Replacing an exponential by a rational function for a Gaussian well in three dimensions

(a) A particle in three dimensions has H = −∇² + V with V = r²/4 − 150e^(−r²) (ħ²/2m = 1). E₀ is its lowest energy. Enclose E₀ using only rational arithmetic for the lower bound.
(b) As in (a), with V = r² − 150e^(−r²).
(c) As in (a), with V = 4r² − 150e^(−r²).

Bounds are rounded outwards (lower ones down, upper ones up). Gaps and percentages come from the rounded numbers as printed.

(a) The ground state has no node, so work among radial states. Here ∇²ψ = ψ″ + 2ψ′/r, with weight r².

For real W(r), integrating ‖ψ′ + Wψ‖² by parts gives H = A†A + U, with A = d/dr + W and U = V + div W − W², where div W = W′ + 2W/r (it is enough to treat ψ that vanish near r = 0). As A†A ≥ 0, E₀ ≥ inf U, and a number lies under U if the difference can be written with no negative term. Cutting the series of e^(r²) makes the well deeper, so V may be replaced by a rational function under it.

With V ≥ r²/4 − 150/(1 + r²) and W = 22r/(r² + 2),
  div W − W² = −66(7r² − 2)/(r² + 2)²
  (r² + 1)(r² + 2)²(U + 117) = r⁸/4 + 473r⁶/4 − 25r⁴ + 7r² = (625/28)r²(r² − 14/25)² + r⁸/4 + 1343r⁶/14 ≥ 0
so E₀ ≥ −117.

With V ≥ r²/4 − 150/(1 + r² + r⁴/2) and W = 47r/(2(r² + 2)),
  div W − W² = −141(15r² − 4)/(4(r² + 2)²)
  (r² + 2)²(r⁴ + 2r² + 2)(U + 927/8) = r¹⁰/4 + 939r⁸/8 + 170r⁶ + 1639r⁴/4 − 239r²/2 + 9 = (57121/144)(r² − 36/239)² + r¹⁰/4 + 939r⁸/8 + 170r⁶ + 1883r⁴/144 ≥ 0
so E₀ ≥ −927/8 > −115.88.

Upper bound. With the true V, ψ = e^(−ar²/2) has ⟨H⟩ = 3a/2 + 3/(8a) − 150(a/(a + 1))^(3/2), least near a = 11.0. For a = 11, E₀ ≤ 33/2 + 3/88 − 150(11/12)^(3/2) < −115.11.

So −115.88 ≤ E₀ ≤ −115.11, a gap of 4.7% of the kinetic energy (16.5). Numerically (uncertified) E₀ ≈ −115.132. On the same scale the lower bounds −117.00 and −115.88 miss it by 11% and 4.5%, and the upper by 0.13%.

(b) With V ≥ r² − 150/(1 + r²) and W = 67r/(3(r² + 2)),
  div W − W² = −134(32r² − 9)/(9(r² + 2)²)
  (r² + 1)(r² + 2)²(U + 935/8) = r⁸ + 975r⁶/8 − 2453r⁴/72 − 31r²/9 + 3/2 = (r² − 1/4)²(r⁴ + 979r²/8 + 24) + 55r⁴/18 + 1045r²/1152 ≥ 0
so E₀ ≥ −935/8 = −116.875.

With V ≥ r² − 150/(1 + r² + r⁴/2) and W = 47r/(2(r² + 2)),
  div W − W² = −141(15r² − 4)/(4(r² + 2)²)
  (r² + 2)²(r⁴ + 2r² + 2)(U + 463/4) = r¹⁰ + 487r⁸/4 + 719r⁶/4 + 420r⁴ − 231r²/2 + 8 = (53361/128)(r² − 32/231)² + r¹⁰ + 487r⁸/4 + 719r⁶/4 + 399r⁴/128 ≥ 0
so E₀ ≥ −463/4 = −115.75.

Upper bound. With the true V, ψ = e^(−ar²/2) has ⟨H⟩ = 3a/2 + 3/(2a) − 150(a/(a + 1))^(3/2), least near a = 11.0. For a = 11, E₀ ≤ 33/2 + 3/22 − 150(11/12)^(3/2) < −115.009.

So −115.750 ≤ E₀ ≤ −115.009, a gap of 4.5% of the kinetic energy (16.5). Numerically (uncertified) E₀ ≈ −115.0297. On the same scale the lower bounds −116.875 and −115.750 miss it by 11% and 4.4%, and the upper by 0.13%.

(c) With V ≥ 4r² − 150/(1 + r²) and W = 45r/(2(r² + 2)),
  div W − W² = −45(43r² − 12)/(4(r² + 2)²)
  (r² + 1)(r² + 2)²(U + 582/5) = 4r⁸ + 682r⁶/5 − 79r⁴/4 − 31r²/20 + 3/5 = (r² − 1/5)²(4r⁴ + 445r²/4 + 15) + 107r⁶/4 + 959r⁴/100 ≥ 0
so E₀ ≥ −582/5 = −116.4.

With V ≥ 4r² − 150/(1 + r² + r⁴/2) and W = 24r/(r² + 2),
  div W − W² = −24(23r² − 6)/(r² + 2)²
  (r² + 2)²(r⁴ + 2r² + 2)(U + 2307/20) = 4r¹⁰ + 2787r⁸/20 + 1961r⁶/10 + 4189r⁴/10 − 692r²/5 + 54/5 = (r² − 3/20)²(4r⁶ + 2811r⁴/20 + 9527r²/40 + 480) + 57521r⁴/8000 + 3857r²/16000 ≥ 0
so E₀ ≥ −2307/20 = −115.35.

Upper bound. With the true V, ψ = e^(−ar²/2) has ⟨H⟩ = 3a/2 + 6/a − 150(a/(a + 1))^(3/2), least near a = 11.2. For a = 11, E₀ ≤ 33/2 + 6/11 − 150(11/12)^(3/2) < −114.60.

So −115.35 ≤ E₀ ≤ −114.60, a gap of 4.5% of the kinetic energy (16.7). Numerically (uncertified) E₀ ≈ −114.623. On the same scale the lower bounds −116.40 and −115.35 miss it by 11% and 4.4%, and the upper by 0.14%.